Bounds on the spin states of a tetrahedral d⁵ complex

The cluster has eight orbitals and 11 electrons, with model parameters in eV:
- ion A: orbitals xz, yz, xy, z² and x²−y² at ε = −14.6, with xz, yz and xy raised by 0.5; U = 5, J = 0.8
- ligand L: orbitals xz, yz and xy at ε = 0; no interaction
Each atom has Σ εᵢnᵢ + U Σ nᵢ↑nᵢ↓, plus Kanamori's (U − 5J/2)nᵢnⱼ − 2J Sᵢ·Sⱼ + J(c†ᵢ↑c†ᵢ↓cⱼ↓cⱼ↑ + h.c.) for each pair of its orbitals. The hopping −t Σσ (c†ᵢσ cⱼσ + h.c.) has t = 1 for A(xz)–L(xz), A(yz)–L(yz) and A(xy)–L(xy). Ligand orbitals are named after the d orbitals whose symmetry they share.

E(S) is this finite model's lowest energy with total spin S, measured from −45.5 eV, the rounded minimum without hopping. Which spin is lowest, and how much of the Hilbert space does a proof need?

Bounds are rounded outwards (lower ones down, upper ones up, after a tiny safety margin that can shift even round values). Unless stated otherwise, differences and percentages come from the printed numbers, and those marked ≤ are rounded up.

Write n(s) for an atom with n electrons and spin s. The atomic multiplets used below are
- A: 5(5/2) at −45.5; 5(3/2) at −41.643 and −39.757; 5(1/2) at −39.453, −37.5 and −37.252; 6(2) at −41.5 and −41; 6(1) at −38.546, −38.3 and −37.736; 6(0) at −36.946; 7(3/2) at −34.9 and −34.4
- L: 0 for any filling

Sort the states of spin S into classes by the multiplet on each atom. If a state's parts have lengths xₖ, then ⟨H⟩ ≥ Σ fₖxₖ² − 2Σ τₖₗxₖxₗ, where fₖ is class k's atomic energy and τₖₗ, for l < k, is the norm of the hopping between two classes. So this comparison matrix's lowest eigenvalue bounds E(S) from below. H also conserves the parity of the electron count in each of {A(xz), L(xz)}, {A(yz), L(yz)}, {A(xy), L(xy)}, A(z²) and A(x²−y²), so each parity sector can have its own matrix, and E(S) is at least the least of their bounds. Numerically a lowest state lies in (odd, even, even, even, even) for S = 1/2, (odd, odd, even, odd, even) for S = 3/2 and (odd, odd, odd, odd, odd) for S = 5/2. There the matrix has 33 classes for S = 1/2, 15 classes for S = 3/2 and four classes for S = 5/2, of which the table lists the main ones.

class | A L | f | τ to earlier rows, S = 1/2 | τ to earlier rows, S = 3/2 | τ to earlier rows, S = 5/2 | x² at the bound, S = 5/2 | true weight
1 | 5(5/2) 6(0) | 0 | no such state | no such state | – | 0.882 | 0.882
2 | 5(3/2) 6(0) | 3.857 | no such state | – | no such state | – | –
3 | 6(2) 5(1/2) | 4 | no such state | 0.978 to 2 | no such state | – | –
4 | 6(2) 5(1/2) | 4.5 | no such state | no such state | 1.73 to 1 | 0.115 | 0.115
5 | 5(3/2) 6(0) | 5.743 | no such state | 0.542 to 3 | no such state | – | –
6 | 5(1/2) 6(0) | 6.047 | – | no such state | no such state | – | –
7 | 6(1) 5(1/2) | 6.954 | 1.55 to 6 | no such state | no such state | – | –
8 | 6(1) 5(1/2) | 7.2 | no such state | 1.16 to 2, 0.641 to 5 | no such state | – | –
9 | 6(1) 5(1/2) | 7.764 | no such state | 1.11 to 2, 0.478 to 5 | no such state | – | –
10 | 5(1/2) 6(0) | 8 | 0.532 to 7 | no such state | no such state | – | –
11 | 5(1/2) 6(0) | 8.248 | 0.548 to 7 | no such state | no such state | – | –
12 | 6(0) 5(1/2) | 8.554 | 1.16 to 6, 0.532 to 10, 0.409 to 11 | no such state | no such state | – | –
13 | 7(3/2) 4(1) | 10.6 | 1.47 to 7 | no such state | no such state | – | –
14 | 7(3/2) 4(0) | 11.1 | no such state | 1.58 to 3, 1.00 to 8, 0.639 to 9 | no such state | – | –
the rest | … | … | … | … | … | 0.003 | 0.003

With their entries unrounded, the whole matrices' lowest eigenvalues are at least 3.8397, 2.2004 and −0.6257. Next, keep all states below a cut in f. Alone they give an upper bound. Keeping their coupling to the rest, whose own block is replaced by floors from its comparison matrix, gives a lower bound. For S = 5/2 the cuts keep 1, 16, 16 and 46 of 56 states. The last row is a verified diagonalization, and the others took 2.7 s in all.

method | E(1/2) | E(3/2) | E(5/2)
classes by charge alone | ≥ 3.634 | ≥ 1.565 | ≥ −0.693
classes by multiplet | ≥ 3.698 | ≥ 2.069 | ≥ −0.626
classes by multiplet and parity | ≥ 3.839 | ≥ 2.200 | ≥ −0.626
cut at 1 eV | ≥ 3.839 | ≥ 2.200 | [−0.626, 0.001]
cut at 6 eV | ≥ 3.839 | [2.200, 2.899] | [−0.626, −0.589]
cut at 10 eV | [3.841, 4.555] | [2.276, 2.587] | [−0.626, −0.589]
cut at 16 eV | [4.153, 4.192] | [2.333, 2.346] | [−0.626, −0.625]
all states | [4.1637, 4.1638] | [2.3366, 2.3367] | [−0.6257, −0.6256]

For S = 5/2 the multiplet bound in the sector shown is tight to 10⁻⁶ eV before rounding. The ground state is a sextet, and the quartet is 2962.2 to 2962.4 meV higher. Given its upper bound, the rows down to classes by charge alone already exclude the other spins shown.

With every hopping scaled, the bound by multiplet and parity and a numerical eigenvector give these brackets.

factor | E(1/2) | E(3/2) | E(5/2) | width/|E(5/2)|
0.25 | [5.8542, 5.8586] | [3.6290, 3.6316] | [−0.04149, −0.04148] | ≤0.03%
0.5 | [5.370, 5.415] | [3.251, 3.272] | [−0.16381, −0.16380] | ≤0.01%
1.5 | [1.799, 2.629] | [0.806, 1.179] | [−1.32136, −1.32135] | ≤0.01%
2 | [−0.536, 0.908] | [−0.840, −0.146] | [−2.18843, −2.18842] | ≤0.01%